Is there a complete gap above band 1 of a rectangular lattice with plane group pm?

An atom in the infinite continuum has H = −∇² + V with

V = 0.8 cos x + 0.6 cos y + 0.6 sin y − 0.8 cos x cos y.

The coordinates are the phases bᵢ·r of the cell's reciprocal basis, so ∇² = ∂x² + 2∂y², with energies in units of ħ²b₁²/2m. Reciprocal vectors G = (h, j) have integer entries, and |G|² = h² + 2j². Bound Δ = min E₂(k) − max E₁(k), over the whole Brillouin zone of the primitive cell.

Bounds are rounded outwards (lower ones down, upper ones up), and squared distances are rounded up. Percentages and bounds on Δ come from the printed numbers, unless marked “before rounding” or “by slope”.

Term by term V ≥ −(0.8×1 + 0.6×1 + 0.6×1 + 0.8×1) = −2.8, and subdividing the cell proves V ≥ v = −2.33. Treated as separate oscillators (uncertified), the wells give Δ ≈ 1.8.

well at (in units of π) | per primitive cell | V | curvatures κ | quanta √(2κ) | lowest level
(1, 1.13) | 1 | −2.32 | 1.54, 3.05 | 1.75, 2.47 | −0.21

Symmetry and time reversal leave 1/4 of the zone, a quadrilateral with corners Γ = (0, 0), X = (1/2, 0), Y = (0, 1/2) and S = (1/2, 1/2), where |k|² ≤ 3/4. Plane waves up to a cutoff give upper bounds. On the rest H(k) ≥ d(G) = (|G| − |k|max)² − 2.33. If every d exceeds 0.9, subtracting Σ V|G⟩⟨G|V/(d − 0.9) over them (Schur) gives a lower matrix, whose levels below 0.9 are lower bounds at every k. Where a coarse search puts the edges, the two matrices give:

G² up to | waves | least d | E₁ at S | E₂ at X
4 | 11 | (√6 − 0.866)² − 2.33 ≈ 0.2 | ≤ −0.369, no lower bound | ≤ 0.433, no lower bound
11 | 27 | (√12 − 0.866)² − 2.33 ≈ 4.4 | [−0.4554, −0.4468] | [0.3988, 0.4006]
22 | 51 | (√24 − 0.866)² − 2.33 ≈ 13.9 | [−0.450984, −0.450978] | [0.399920, 0.399922]

With 51 waves, the symmetry points and corners show that Δ ≤ 0.4 + 0.451 = 0.851:

k | levels for V = 0 | E₁ | E₂
Γ | 0, 1 (×2) | [−0.607, −0.606] | [0.734, 0.735]
X | 1/4 (×2) | [−0.579, −0.578] | [0.399, 0.400]
Y | 1/2 (×2) | [−0.473, −0.472] | [0.691, 0.692]
S | 3/4 (×4) | [−0.451, −0.450] | [0.625, 0.626]

In between, use that H(k) − |k|² is affine in k. Cut the domain into six cells and freeze the lowest state of each centre. Its energy is at least E₁ and convex in k, so the corners prove E₁ ≤ −0.358:

corners | top Ritz value there
Γ, (0, 1/4), (1/4, 1/4) | −0.571, −0.531, −0.501
Γ, X, (1/4, 1/4) | −0.545, −0.502, −0.501
(0, 1/4), Y, (1/4, 1/4) | −0.525, −0.384, −0.496
(1/4, 1/4), Y, S | −0.458, −0.393, −0.358
(1/4, 1/4), X, (1/2, 1/4) | −0.492, −0.539, −0.502
(1/4, 1/4), (1/2, 1/4), S | −0.486, −0.497, −0.360

For E₂, cut the domain afresh, and in each cell add to the lower matrix a large multiple of the projector on the centre's lowest state. That has rank one, so the least eigenvalue μ is still at most E₂. For any point c, μ − |k − c|² is concave in k, so its least value at the corners bounds the whole cell. With rounded entries this gives E₂ ≥ 0.381:

corners | μ there | c | squared distance to c | least difference
Γ, Y, S | 0.709, 0.611, 0.496 | (0.32, 0.32) | 0.308, 0.168, 0.098 | 0.398
Γ, (1/4, 0), (1/4, 1/4) | 0.712, 0.511, 0.592 | (0.25, 0.04) | 0.066, 0.004, 0.089 | 0.503
(1/4, 0), (3/8, 1/8), (1/4, 1/4) | 0.514, 0.446, 0.599 | (3/8, 1/8) | 0.047, 0, 0.047 | 0.446
(1/4, 0), X, (3/8, 1/8) | 0.499, 0.381, 0.453 | X | 0.063, 0, 0.047 | 0.381
(1/4, 1/4), X, (1/2, 1/4) | 0.572, 0.391, 0.481 | (0.5, 0.04) | 0.151, 0.004, 0.089 | 0.387
(1/4, 1/4), (1/2, 1/4), S | 0.567, 0.482, 0.612 | (1/2, 1/4) | 0.063, 0, 0.125 | 0.482

Conversely, E₁ ≥ −0.450984 at S and E₂ ≤ 0.399922 at X, so Δ ≤ 0.850906. The slack is the distance to that, as a share of its size. Now bisect the worst cell repeatedly, each half keeping its parent's bound if that is better. Here the corner values and distances aren't rounded. For comparison, the last column uses only that √(E + 2.33) has slope at most 1 in k, with at least as many cells.

cells | max E₁ ≤ | min E₂ ≥ | Δ ≥ | slack | time | Δ ≥, by slope
2 + 2 | −0.190 | 0.306 | 0.496 | 42% | 12 ms | −2.031
6 + 6 | −0.358 | 0.381 | 0.739 | 13% | 52 ms | −0.688
24 + 24 | −0.4446 | 0.3998 | 0.8444 | 0.76% | 0.3 s | 0.124
100 + 24 | −0.450977 | 0.399886 | 0.850863 | 0.0051% | 0.5 s | 0.570

So 0.850863 ≤ Δ ≤ 0.850906, and the gap is complete. Before rounding, the cutoff's uncertainty in the two levels behind the upper bound makes up 14% of this interval. Discarding the cells whose bounds rule them out puts the maximum within 0.02 of S and the minimum within 0.023 of X, up to symmetry, so the gap is indirect. The oscillator estimate is about 2.1 times the gap.

The same proof at other depths gives:

V scaled by | max E₁ | min E₂ | Δ
0.25 | [0.488, 0.489] | [0.336, 0.337] | [−0.153, −0.151]
0.5 | [0.198, 0.200] | [0.394, 0.395] | [0.194, 0.197]
0.75 | [−0.116, −0.113] | [0.416, 0.417] | [0.529, 0.533]
1 | [−0.450984, −0.450977] | [0.399886, 0.399922] | [0.850863, 0.850906]

The gap opens between 0.25 and 0.5 times this depth.